Density-matrix bounds for HNP⁺ as the P–N bond stretches, (8e, 8o)

The model geometry is linear, with these bond lengths in Å: P–N 1.46; N–H 1.02. From there P–N is set to r = 1.2, 1.46, 1.8, 2.1, 2.5, 2.9 and 3.7 Å, the pieces moving rigidly. At each point H is the Coulomb Hamiltonian of 8 electrons in the 8 natural orbitals of a ¹A₁ CASSCF/def2-SVP solution, with 7 inner orbitals (5 a₁, 1 b₁, 1 b₂) kept full. This finite model is defined by its integrals in double precision, and its lower bounds say nothing about the continuum.

Orbitals at 1.46 Å (C2v labels; main atomic weights):
1 (a₁): σ(P–N, N–H); N 2s 64%, P 3p 19%
2 (a₁): σ(P–N, N–H); N 2p 65%, H 1s 17%
3 (b₁), 4 (b₂): π(P–N); N 2p 66%, P 3p 33%
5 (b₁), 6 (b₂): π*(P–N); P 3p 59%, N 2p 32%
7 (a₁): σ*(P–N, N–H); P 3p 36%, N 2s 31%, non-valence 10%
8 (a₁): σ*(P–N, N–H); H 1s 47%, N 2p 29%

E(r) is H's lowest singlet eigenvalue, in millihartree (mEh) from −395.308 hartree. The correlation energy will mean its depth below the restricted Hartree–Fock solution of H that is reached from Φ, the closed-shell determinant of these orbitals with most weight in that state. How do the lower bounds hold up along this path, and do MP2 or coupled cluster fall below them?

Energy bounds are rounded outwards (lower ones down, upper ones up), and MP2, CCSD and CCSD(T) energies towards E. The bounds' gaps, and the percentages that follow, come from the printed numbers.

⟨H⟩ is linear in the one- and two-electron density matrices (the moments), so its minimum under conditions that every state obeys is a lower bound, here certified in interval arithmetic. The minimizing moments are called the optimum. With annihilators a, occupations n = a†a and their total N, ⟨B†B⟩ ≥ 0 for any linear combination B of monomials aa (D), a†a† (Q) or a†a (G). For aaa (T1) or a†aa (T2), the three-electron terms cancel in ⟨B†B + BB†⟩ ≥ 0. The moments are spin-invariant, and obey the sum rules ⟨X(N − 8)⟩ = ⟨XS_z⟩ = 0 for X = 1 or a†a.

Full CI gives the trial state Ψ (¹A₁), which is numerically exact, so the gaps below are the lower bounds' own slack.
r | natural occupations | weight of Φ | correlation energy | E ≤
1.2 Å | 1.99 1.98 1.97 1.97 0.03 0.03 0.02 0.01 | 0.95 | 116 | 37.773
1.46 Å | 1.98 1.98 1.94 1.94 0.06 0.06 0.02 0.02 | 0.92 | 148 | −148.174
1.8 Å | 1.98 1.96 1.84 1.84 0.16 0.16 0.04 0.02 | 0.82 | 210 | −73.23
2.1 Å | 1.98 1.94 1.59 1.59 0.41 0.41 0.06 0.02 | 0.61 | 241 | 11.18
2.5 Å | 1.98 1.95 1.23 1.23 0.77 0.77 0.05 0.02 | 0.32 | 235 | 64.895
2.9 Å | 1.98 1.97 1.10 1.10 0.90 0.90 0.03 0.02 | 0.24 | 229 | 90.971
3.7 Å | 1.99 1.98 1.02 1.02 0.98 0.98 0.03 0.01 | 0.19 | 223 | 114.671

Lower bounds, with each gap as a share of the correlation energy:
r | DQ | DQG | DQG+T1 | DQG+T1+T2
1.2 Å | −686 (624%) | 27.55 (8.8%) | 34.51 (2.8%) | 37.371 (0.35%)
1.46 Å | −1049 (609%) | −163.41 (10%) | −153.76 (3.8%) | −149.102 (0.63%)
1.8 Å | −1352 (609%) | −97.5 (12%) | −84.34 (5.3%) | −76.14 (1.4%)
2.1 Å | −1539 (643%) | −15.4 (11%) | −1.55 (5.3%) | 6.71 (1.9%)
2.5 Å | −1543 (684%) | 43.7 (9.0%) | 57.43 (3.2%) | 63.158 (0.74%)
2.9 Å | −1361 (634%) | 75.22 (6.9%) | 86.75 (1.8%) | 90.223 (0.33%)
3.7 Å | −1136 (561%) | 100.81 (6.2%) | 109.66 (2.2%) | 113.469 (0.54%)
mean seconds | 0.06 | 0.1 | 0.2 | 1.6

Next is the DQG optimum, uncertified. An eigenvalue is the least value of a condition's mean square over B with coefficients of norm 1 (– if above −10⁻⁵).
r | DQG gap | largest difference from Ψ's occupations | T1 eigenvalue | T2 eigenvalue | gap closed by T1
1.2 Å | 10.223 | 0.0037 | −0.0052 | −0.0074 | 68%
1.46 Å | 15.236 | 0.0086 | −0.0076 | −0.010 | 63%
1.8 Å | 24.27 | 0.017 | −0.011 | −0.016 | 54%
2.1 Å | 26.58 | 0.016 | −0.016 | −0.022 | 52%
2.5 Å | 21.195 | 0.065 | −0.012 | −0.025 | 65%
2.9 Å | 15.751 | 0.054 | −0.025 | −0.044 | 73%
3.7 Å | 13.861 | 0.023 | −0.049 | −0.084 | 64%

At 1.46 Å, Ψ has the leading weights |22220000⟩ 0.921, |22111100⟩ 0.017, |22022000⟩ 0.014 (digits are occupations of that point's natural orbitals, in order). The DQG optimum violates T1, for example on orbitals 2 [σ(P–N, N–H)] and 7, 8 [σ*(P–N, N–H)]. For B = a₈↑a₇↑a₂↑ (braces are anticommutators), {B†, B} = n₂↑n₇↑n₈↑ + (1−n₂↑)(1−n₇↑)(1−n₈↑) = 1 − n₂↑ − n₇↑ − n₈↑ + n₂↑n₇↑ + n₂↑n₈↑ + n₇↑n₈↑ has the mean 0.0005 in Ψ, but −0.0017 in that optimum. Alone, this inequality gives E ≥ −163.10, closing 2.0% of the gap.

That optimum also violates T2, for example on orbitals 1, 2 [σ(P–N, N–H)] and 7, 8 [σ*(P–N, N–H)]. Take B₁ = a†₁↓a₇↑a₂↓ and B₂ = a†₁↓a₈↓a₁↑.
rounded mean of | Ψ | DQG
{B₁†, B₁} = (1−n₁↓)n₂↓n₇↑ + n₁↓(1−n₂↓)(1−n₇↑) = n₁↓ − n₁↓n₂↓ − n₁↓n₇↑ + n₂↓n₇↑ | 0.0114 | 0.0065
{B₂†, B₂} = n₁↑(1−n₁↓)n₈↓ + (1−n₁↑)n₁↓(1−n₈↓) | 0.0064 | 0.0014
{B₁†, B₂} = [(1−n₁↓) + n₁↓]a†₂↓a†₇↑a₈↓a₁↑ = a†₂↓a†₇↑a₈↓a₁↑ | −0.0038 | −0.0048
In the last column the cross term's size exceeds the Cauchy–Schwarz limit √(0.0065×0.0014) = 0.0030. For B = B₁ + 2B₂, ⟨B†B + BB†⟩ = 0.0065 + 4×0.0014 − 4×0.0048 = −0.0071, against 0.0218 in Ψ. Alone, this 2×2 block gives E ≥ −163.33, closing 0.5% of the gap.

At 2.1 Å, where the DQG gap is largest in mEh, Ψ has the leading weights |22220000⟩ 0.608, |22022000⟩ 0.102, |22200200⟩ 0.102. The DQG optimum violates T2, for example on orbitals 2 [σ(P–N)], 5, 6 [π*(P–N)] and 7 [σ*(P–N)]. Take B₁ = a†₅↓a₇↑a₅↑, B₂ = a†₆↓a₇↑a₆↑ and B₃ = a†₂↓a₇↑a₂↑.
rounded mean of | Ψ | DQG
{B₁†, B₁} = n₅↑(1−n₅↓)n₇↑ + (1−n₅↑)n₅↓(1−n₇↑) = n₅↓ − n₅↑n₅↓ + n₅↑n₇↑ − n₅↓n₇↑ | 0.050 | 0.057
{B₂†, B₂} = n₆↑(1−n₆↓)n₇↑ + (1−n₆↑)n₆↓(1−n₇↑) | 0.050 | 0.057
{B₃†, B₃} = n₂↑(1−n₂↓)n₇↑ + (1−n₂↑)n₂↓(1−n₇↑) | 0.013 | 0.004
{B₁†, B₂} = [n₇↑ + (1−n₇↑)]a†₅↑a†₆↓a₆↑a₅↓ = a†₅↑a†₆↓a₆↑a₅↓ | −0.045 | −0.055
{B₁†, B₃} = [n₇↑ + (1−n₇↑)]a†₂↓a†₅↑a₅↓a₂↑ = a†₂↓a†₅↑a₅↓a₂↑ | 0.002 | 0.007
{B₂†, B₃} = [n₇↑ + (1−n₇↑)]a†₂↓a†₆↑a₆↓a₂↑ = a†₂↓a†₆↑a₆↓a₂↑ | 0.002 | 0.007
For B = B₁ + B₂ − B₃, the last column gives ⟨B†B + BB†⟩ = 0.057 + 0.057 + 0.004 − 2×0.055 − 2×0.007 − 2×0.007 = −0.020, against 0.015 in Ψ. Alone, this 3×3 block gives E ≥ −14.8, closing 2.3% of the gap.

That optimum also violates T1, for example on orbitals 2 [σ(P–N)], 3 [π(P–N)], 5 [π*(P–N)] and 7 [σ*(P–N)]. Take B₁ = a₇↑a₃↓a₂↑ and B₂ = a₅↑a₃↓a₃↑.
rounded mean of | Ψ | DQG
{B₁†, B₁} = n₂↑n₃↓n₇↑ + (1−n₂↑)(1−n₃↓)(1−n₇↑) = 1 − n₂↑ − n₃↓ − n₇↑ + n₂↑n₃↓ + n₂↑n₇↑ + n₃↓n₇↑ | 0.0102 | 0.0024
{B₂†, B₂} = n₃↑n₃↓n₅↑ + (1−n₃↑)(1−n₃↓)(1−n₅↑) | 0.0017 | 0.0002
{B₁†, B₂} = [n₃↓ + (1−n₃↓)]a†₂↑a†₇↑a₅↑a₃↑ = a†₂↑a†₇↑a₅↑a₃↑ | −0.0018 | −0.0046
In the last column the cross term's size exceeds the Cauchy–Schwarz limit √(0.0024×0.0002) = 0.0007. For B = B₁ + B₂, ⟨B†B + BB†⟩ = 0.0024 + 0.0002 − 2×0.0046 = −0.0066, against 0.0083 in Ψ. Alone, this 2×2 block gains next to nothing.

At 3.7 Å, Ψ has the leading weights |22111100⟩ 0.244, |22220000⟩ 0.194, |22022000⟩ 0.183. The DQG optimum violates T1, for example on orbitals 3, 4 [π(P–N)] and 5, 6 [π*(P–N)]. Take B₁ = a₆↓a₆↑a₃↑, B₂ = a₄↓a₄↑a₃↑ and B₃ = a₆↑a₅↑a₄↓.
rounded mean of | Ψ | DQG
{B₁†, B₁} = n₃↑n₆↑n₆↓ + (1−n₃↑)(1−n₆↑)(1−n₆↓) = 1 − n₃↑ − n₆↑ − n₆↓ + n₃↑n₆↑ + n₃↑n₆↓ + n₆↑n₆↓ | 0.374 | 0.477
{B₂†, B₂} = n₃↑n₄↑n₄↓ + (1−n₃↑)(1−n₄↑)(1−n₄↓) | 0.374 | 0.279
{B₃†, B₃} = n₄↓n₅↑n₆↑ + (1−n₄↓)(1−n₅↑)(1−n₆↑) | 0.042 | 0.004
{B₁†, B₂} = [n₃↑ + (1−n₃↑)]a†₆↑a†₆↓a₄↓a₄↑ = a†₆↑a†₆↓a₄↓a₄↑ | −0.374 | −0.358
{B₁†, B₃} = −[n₆↑ + (1−n₆↑)]a†₃↑a†₆↓a₅↑a₄↓ = −a†₃↑a†₆↓a₅↑a₄↓ | 0.124 | 0.058
{B₂†, B₃} = [n₄↓ + (1−n₄↓)]a†₃↑a†₄↑a₆↑a₅↑ = a†₃↑a†₄↑a₆↑a₅↑ | −0.124 | 0.006
For B = B₁ + B₂ − B₃, the last column gives ⟨B†B + BB†⟩ = 0.477 + 0.279 + 0.004 − 2×0.358 − 2×0.058 − 2×0.006 = −0.084, against 0.042 in Ψ. Alone, this 3×3 block gains next to nothing.

MP2, CCSD (iterated from the CISD amplitudes) and CCSD(T) are floating-point values for the same H, on the restricted Hartree–Fock solution that Φ relaxes to. A value below a lower bound is marked with the first rung that shows it. A – means that the method was not run, the reference being too poor, or did not converge. Unmarked values lie above E.
r | HOMO–LUMO gap (hartree) | MP2 | CCSD | CCSD(T)
1.2 Å | 1.06 | 43.0 | 38.54 | 38.45
1.46 Å | 0.76 | −147.990 | −146.19 | −146.47
1.8 Å | 0.49 | −94.8 < DQG+T1 | −66.2 | −68.0
2.1 Å | 0.34 | 174.5 | 17.1 | −68.1 < DQG
2.5 Å | 0.32 | 260.4 | – | –
2.9 Å | 0.32 | 284.7 | 226.2 | 225.9
3.7 Å | 0.28 | 303.9 | 247.1 | 247.1
MP2 is below this H's exact energy at 1.8 Å, by at least −76.14 − (−94.8) = 18.66 mEh (8.9% of the correlation energy). CCSD(T) is below this H's exact energy at 2.1 Å, by at least 6.71 − (−68.1) = 74.81 mEh (31% of the correlation energy).

One point's lower bound and another's upper bound enclose E(3.7 Å) − E(1.46 Å), which the trial energies put at 262.845.
conditions | at least | at most | width over that
DQG | 100.81 − (−148.174) = 248.984 | 114.671 − (−163.41) = 278.081 | 11%
DQG+T1 | 109.66 − (−148.174) = 257.834 | 114.671 − (−153.76) = 268.431 | 4.0%
DQG+T1+T2 | 113.469 − (−148.174) = 261.643 | 114.671 − (−149.102) = 263.773 | 0.81%
DQG proves that 1.46 Å is the lowest of these points in this orbital space, whereas DQ cannot rule out 1.2 Å, 1.8 Å, 2.1 Å, 2.5 Å, 2.9 Å or 3.7 Å.